A renormalized lower bound for a spin-½ chain with XXZ and YYX terms

Each site n ∈ ℤ has a spin ½, with Pauli matrices Xₙ, Yₙ, Zₙ, and

H = Σₙ [−XₙXₙ₊₁Zₙ₊₂ − 0.5 YₙYₙ₊₁Xₙ₊₂].

Bound the ground-state energy per site, e, by consistent marginals that a matrix-product tensor compresses.

Bounds are rounded outwards (lower ones down, upper ones up). Gaps come from the printed numbers.

Take the matrix-product state with A(↑) = [[7, −2], [2, 0]] and A(↓) = [[4, 4], [−4, 3]]. On the entries 11, 12, 22 of a symmetric M, its transfer map M → ΣAMAᵀ is [[65, 4, 20], [−2, −8, 12], [20, −24, 9]], with leading eigenvalue 71.34. Contracting with the left and right fixed points [[0.762, −0.017], [−0.017, 0.238]] and [[0.762, 0.017], [0.017, 0.238]] (shown rounded) gives ⟨XₙXₙ₊₁Zₙ₊₂⟩ = 0.4284 and ⟨YₙYₙ₊₁Xₙ₊₂⟩ = 0.4165, so e ≤ −0.636. Bond dimension χ = 48 gives e ≤ −0.694. The best product state found has −0.385, which puts the correlation energy at about 0.309. Gaps to −0.694, in brackets below, are fractions of that.

Minimizing the energy over density matrices of a window whose left and right marginals agree gives e ≥ −1.119 on 3 sites (138%), −0.867 on 4 (56%), −0.867 on 5 (56%), −0.768 on 6 (24%) and −0.739 on 7 (15%), the last in 2 s.

Beyond six sites, keep only ω = (1⊗W⊗1)ρ(1⊗W⊗1)ᵀ, of side 4χ², where W sends the inner spins to the product of their matrices: ↑↑ → [[45, −14], [14, −4]], ↑↓ → [[36, 22], [8, 8]], ↓↑ → [[36, −8], [−22, 8]], ↓↓ → [[0, 28], [−28, −7]], and so on. If R and L multiply in one more spin's matrix on the right and on the left, the next length's ω′ ⪰ 0 has tr_right ω′ = (1⊗R)ω(1⊗R)ᵀ and tr_left ω′ = (L⊗1)ω(L⊗1)ᵀ. The true state meets all these conditions whatever the tensor, so each entry below is a lower bound on e. A column ends when it stalls, closes the gap or grows costly.

sites | side of ρ | the tensor above | a χ = 3 tensor with energy −0.672 | a χ = 4 tensor with energy −0.679
8 | 256 | −0.767 (24%), 0.2 s | −0.761 (22%), 0.6 s | −0.744 (16%), 4 s
12 | 4096 | −0.767 (24%), 0.6 s | −0.760 (21%), 1 s | −0.741 (15%), 15 s
16 | 65536 | not run | not run | −0.741 (15%), 33 s

With χ = 2, 3 or 4, compression by these tensors does no better than seven full sites. A random χ = 2 tensor gives −0.768 (24%) on 12 sites. Altogether −0.739 ≤ e ≤ −0.694. The lower bound comes from the uncompressed window of seven sites, and the upper from the state with χ = 48, by separate certificates that are not printed.

uncertified mean | optimum on 16 sites, χ = 4 | a trial state of large χ
XₙXₙ₊₁Zₙ₊₂ | 0.5103 | 0.4773
YₙYₙ₊₁Xₙ₊₂ | 0.4606 | 0.4343